Boundary terms in a cluster bound for the attractive Hubbard model on the face-centred cubic lattice at n = 1

Spin-½ electrons move on an infinite three-dimensional lattice. The bond vectors, in the lattice basis, are (1,0,0), (0,1,0), (0,0,1), (1,0,−1), (1,−1,0), (0,1,−1). Each site has twelve bonds.

  H = −Σ_bonds t T_ij + Σ_sites U d_i,

with T_ij = Σ_σ (c†_iσ c_jσ + h.c.), n_i = n_i↑ + n_i↓ and d_i = n_i↑ n_i↓. Here t = 1 and U = −3. There is n = 1 electron per site, and e is the ground-state energy per site.

Take the cluster 011 012 021 101 110 111, with sites numbered 1 to 6 in that order. Sites are named by position, so 100 is the site at (1,0,0). Which equalities between the means of equivalent operators raise its lower bound on e most, once the weights of H's own terms are optimized?

Bounds are rounded outwards (lower ones down, upper ones up). Gaps and percentages come from the printed numbers.

Averaging a ground state over the lattice's symmetries keeps its energy and gives equivalent terms equal means. So if a cluster operator h has the same total coefficient, for each type of term, as one cell of H − μ Σ n_i, then e − μ = ⟨h⟩, which is at least the lowest level λ of h over all sectors of particle number and Sᶻ. Each bound has its own best μ, and a cluster's means refer to a mixture of the lowest states of h with the right density. The cluster has the bonds 12 13 14 15 16 23 26 36 45 46 56. Equal weights give
  h = −(6/11)(T_12 + T_13 + T_14 + T_15 + T_16 + T_23 + T_26 + T_36 + T_45 + T_46 + T_56) − 0.5(d_1 + d_2 + d_3 + d_4 + d_5 + d_6) − μ[(1/6)(n_1 + n_2 + n_3 + n_4 + n_5 + n_6)],
and e ≥ −5.1859 at μ ≈ 1.43. The largest sector has 400 states. Some of the means that should agree are (uncertified)
  d_1 0.070, d_2 0.488;
  T_12 0.699, T_16 0.938, T_23 0.530;
  n_1 0.484, n_2 1.258.
The optimized weights, at μ = 0.57, round to
  h = −4.83(T_12 + T_13 + T_14 + T_15 + T_26 + T_36 + T_46 + T_56)/8 − 0.82 T_16 − 0.35(T_23 + T_45)/2 − 2.31(d_1 + d_6)/2 − 0.69(d_2 + d_3 + d_4 + d_5)/4 − 0.28(n_1 + n_6)/2 − 0.29(n_2 + n_3 + n_4 + n_5)/4.
With 0, 1, 2, … electrons the lowest levels are about 0.00, −2.35, −4.96, −5.22, −5.532, −5.486, −5.534, −5.484, −5.528, −5.47, −5.509, −4.78, −4.14. The proved minimum gives e ≥ −5.5341 + 0.57 = −4.9641.

Upper bounds come from trial states. Uncorrelated sites, filled at random so as to minimize just the on-site terms, have energy −1.5. A BCS state (on-site pair amplitudes up to 0.18) gives e ≤ −3.3808. Separate rods holding 13/24 of the bonds, in matrix-product states of bond dimension 50, give e ≤ −2.7241. A gap is the distance from a lower bound to −3.3808, relative to the energy −1.5 + 3.3808 = 1.8808 gained over the uncorrelated sites.

If operators F and G are equivalent in the lattice, a multiple of F − G may be added to h, and the best one forces ⟨F⟩ = ⟨G⟩. Below, operators are averaged over the permutations generated by (4 5), (2 3), (2 4)(3 5) and (1 6). We write P_ij = c†_i↑ c†_i↓ c_j↓ c_j↑ + h.c., X_ij = Σ_σ (c†_iσ c_jσ + h.c.) n_i,−σ, Y_ij = Σ_σ (c†_iσ c_jσ + h.c.)(n_i,−σ − n_j,−σ)² and R_kij = c†_k↑ c†_k↓ (c_i↓ c_j↑ + c_j↓ c_i↑) + h.c. For the five types of operator whose means disagree most, among simple ones on up to three orbitals, imposing just the most violated relation gives
  R_126 − R_216, with mean 0.334: e ≥ −4.9584;
  n_1 n_6 − n_1 n_2, with mean 0.241: e ≥ −4.9566;
  n_2 T_16 − n_1 T_26, with mean 0.229: e ≥ −4.9607;
  X_12 − X_23, with mean 0.206: e ≥ −4.8912;
  n_1 d_6 − n_2 d_1, with mean 0.170: e ≥ −4.9541.
Each step below makes such trials and keeps the best, reoptimizing all coefficients. An arrow is a translation, and ~ another symmetry.
step | F | G | their sites | ⟨F⟩, ⟨G⟩ before | both after | lower bound | its rise as a share of the starting gap
1 | X_12 | X_23 | 011 012 ~ 012 021 | 0.325, 0.119 | 0.301 | −4.8912 | 4.6%
2 | X_23 | X_16 | 012 021 ~ 011 111 | 0.301, 0.115 | 0.314 | −4.8132 | 4.9%
3 | Y_12 | Y_16 | 011 012 ~ 011 111 | 0.485, 0.376 | 0.387 | −4.8090 | 0.3%
4 | P_12 | P_16 | 011 012 ~ 011 111 | 0.118, 0.072 | 0.070 | −4.8079 | 0.1%
5 | n_1 n_2 n_6 | n_1 n_2 n_3 | 011 012 111 ~ 011 012 021 | 0.899, 0.827 | 0.922 | −4.8077 | 0.01%

At step 2 the largest mismatch, 0.250 between R_213 and R_216, would have gained 0.0096, against 0.0780 for the one kept.

Optimizing the weights of H's terms imposes 4 relations and gives −4.9641. Whole families, with S_i the spin at i and S_ij = ½ c†_i σ c_j + h.c. (σ being the Pauli matrices), add to that:
family | more relations | lower bound | share of that gap closed
+ X_ij | 3 | −4.8125 | 10%
+ S_i·S_j | 2 | −4.9024 | 3.9%
+ n_k S_i·S_j | 3 | −4.9149 | 3.1%
+ d_k S_i·S_j | 3 | −4.9504 | 0.9%
+ d_i d_j | 2 | −4.9516 | 0.8%
+ n_i d_j | 3 | −4.9539 | 0.6%
+ n_i n_j | 2 | −4.9564 | 0.5%
+ R_kij | 3 | −4.9578 | 0.4%
+ n_k T_ij | 3 | −4.9586 | 0.3%
+ d_k T_ij | 3 | −4.9594 | 0.3%
+ P_ij | 2 | −4.9621 | 0.1%
+ S_k·S_ij | 3 | −4.9625 | 0.1%
+ the families on up to two orbitals together | 16 | −4.8049 | 10%
+ the families on up to three orbitals together | 35 | −4.7967 | 11%
The first eight families' largest mismatches at the optimized weights are X_12 0.325 against X_23 0.119; S_1·S_2 −0.039 against S_1·S_6 −0.089; n_1 S_2·S_6 −0.025 against n_2 S_1·S_6 −0.089; d_1 S_2·S_6 −0.012 against d_2 S_1·S_6 −0.026; d_1 d_6 0.170 against d_1 d_2 0.063; n_1 d_6 0.405 against n_2 d_1 0.235; n_1 n_6 1.058 against n_1 n_2 0.817; R_126 0.112 against R_216 −0.222.
The families n_k n_i n_j and Y_ij, with three relations in all, gain next to nothing alone and have no row. The last row took 2 s from a warm start, and the five chosen relations reach 93% of its gain over their starting point.

The gap 1.4159 of the best bound splits among the terms of H by the difference of their uncertified means:
term | coefficient per site | mean in the bound | in the best trial state | part of the gap
d_i | −3 | 0.2820 | 0.2824 | −0.001
T_ij | −6 | 0.6585 | 0.4223 | 1.417

Result: −4.7967 ≤ e ≤ −3.3808, a gap of 75%. The lower bound comes from adding the families on up to three orbitals together, by a separate certificate that is not shown.